An electron in a disc with a magnetic field and a flux line: local-energy bounds

In effective atomic units, H = ½(−i∇ + A)² acts in the 2D continuum region r < 2, with ψ = 0 at r = 2. The vector potential A_φ = r + 0.25/r describes a uniform field B = 2 and a line of 0.25 flux quanta at the centre. States go as e^(imφ). The wave function is regular at r = 0. Bound E, the lowest level with m = −2, from both sides. Levels are counted within that sector.

Bounds, including intermediate ones, are rounded outwards (lower ones down, upper ones up). Gaps and shortfalls come from the printed numbers.

Here ½(m/r + A_φ)² = (49/32)/r² − 1.75 + ½r², so the kinetic energy has angular momentum 7/4. Since −1.75 + ½r² ≥ −1.75, and the lowest level without it is at least 2.899, E ≥ 1.149.

Put r = 2x and write the radial function as r^(7/4) f(x). On 0 < x < 1,
  Hf = [−2x f″ − 9f′ − (28x − 32x³)f]/(16x).
The boundary condition is f(1) = 0. If f > 0 inside, E lies between the extremes of the local energy e = Hf/f (Barta). For e to stay finite, f needs f′(0) = 0 and f″(1) = −(9/2)f′(1).

For f = a₀ + a₁x + a₂x² + a₃x³ that means a₁ = 0, a₀ + a₁ + a₂ + a₃ = 0 and 9a₁ + 22a₂ + 39a₃ = 0, so f = 17 − 39x² + 22x³ = (1 − x)(17 + 17x − 22x²). Then e = (191 − 238x + 580x² + 272x³ − 352x⁴)/(136 + 136x − 176x²), which is least near x = 0.23 and greatest at x = 1, so 1.07 ≤ E ≤ 4.71875.

Degree 4 allows:
  f = (1 − x)(8 + 8x − 19x² + 7x³) = 8 − 27x² + 26x³ − 7x⁴,
  f′ = −54x + 78x² − 28x³,
  f″ = −54 + 156x − 84x²,
  16x·Hf = 370x − 1014x² + 1432x³ − 728x⁴ − 668x⁵ + 832x⁶ − 224x⁷,
  e = (185 − 322x + 394x² + 30x³ − 304x⁴ + 112x⁵)/(64 + 64x − 152x² + 56x³).
Expand both polynomials in x^j(1 − x)^(5 − j):
j | numerator | denominator | ratio
0 | 185 | 64 | 2.89
1 | 603 | 384 | 1.57
2 | 956 | 744 | 1.28
3 | 1130 | 624 | 1.81
4 | 575 | 232 | 2.48
5 | 95 | 32 | 2.97
The denominators are positive, so f has no other zero and e is a weighted mean of the ratios. Rows 2 and 5 prove 1.28 ≤ E ≤ 2.97. Subdivision sharpens that to 1.66 ≤ E ≤ 2.97, with e least near x = 0.41.

Degree 6 does better:
  f = (1 − x)(9 + 9x − 14x² − 18x³ + 26x⁴ − 8x⁵) = 9 − 23x² − 4x³ + 44x⁴ − 34x⁵ + 8x⁶,
  f′ = −46x − 12x² + 176x³ − 170x⁴ + 48x⁵,
  f″ = −46 − 24x + 528x² − 680x³ + 240x⁴,
  16x·Hf = 254x + 156x² − 1708x³ + 3002x⁴ − 2880x⁵ + 824x⁶ + 1184x⁷ − 1088x⁸ + 256x⁹,
  e = (127 + 205x − 649x² + 852x³ − 588x⁴ − 176x⁵ + 416x⁶ − 128x⁷)/(72 + 72x − 112x² − 144x³ + 208x⁴ − 64x⁵).
Expand both polynomials in x^j(1 − x)^(7 − j):
j | numerator | denominator | ratio
0 | 127 | 72 | 1.764
1 | 1094 | 576 | 1.899
2 | 3248 | 1832 | 1.773
3 | 5127 | 2896 | 1.770
4 | 4875 | 2472 | 1.972
5 | 2424 | 1168 | 2.075
6 | 582 | 296 | 1.966
7 | 59 | 32 | 1.844
Rows 0 and 5, rounded outwards, prove 1.763 ≤ E ≤ 2.076. Subdivision sharpens that to 1.763 ≤ E ≤ 1.975, with e least at x = 0.

The next level in the sector is Δ ≈ 5.20 higher. Polynomials fitted to flatten e about a numerical solution's energy, checked exactly, give:
degree | lower | upper | gap/Δ | seconds
5 | 1.65 | 2.16 | 0.098 | 0.009
7 | 1.892 | 1.929 | 0.0071 | 0.01
9 | 1.9101 | 1.9116 | 2.9e-4 | 0.02
11 | 1.910844 | 1.910884 | 7.7e-6 | 0.02
14 | 1.91086421 | 1.91086438 | 3.3e-8 | 0.03

At E ≈ 1.911 the eigenfunction's series begins 1 − 2.66x² + 3.13x⁴, and f/9 begins 1 − 2.56x² − 0.444x³ + 4.89x⁴ − 3.78x⁵. The printed f of degree 6 has ⟨r⟩ ≈ 1.180, against 1.175 for the eigenfunction (both uncertified). Its bounds are 0.041 Δ apart, while its mean energy is only 8.1e-5 Δ above E (from unrounded values). The comparison bound falls short of the best upper bound by 0.15 Δ (potential's minimum).

The sector's lowest level of H + gr² is concave in g, with slope ⟨r²⟩. Local-energy bounds put it above 1.925590 at g = 0.01, above 1.896118 at g = −0.01 and below 1.910865 at g = 0. The two chords give 1.4725 ≤ ⟨r²⟩ ≤ 1.4747.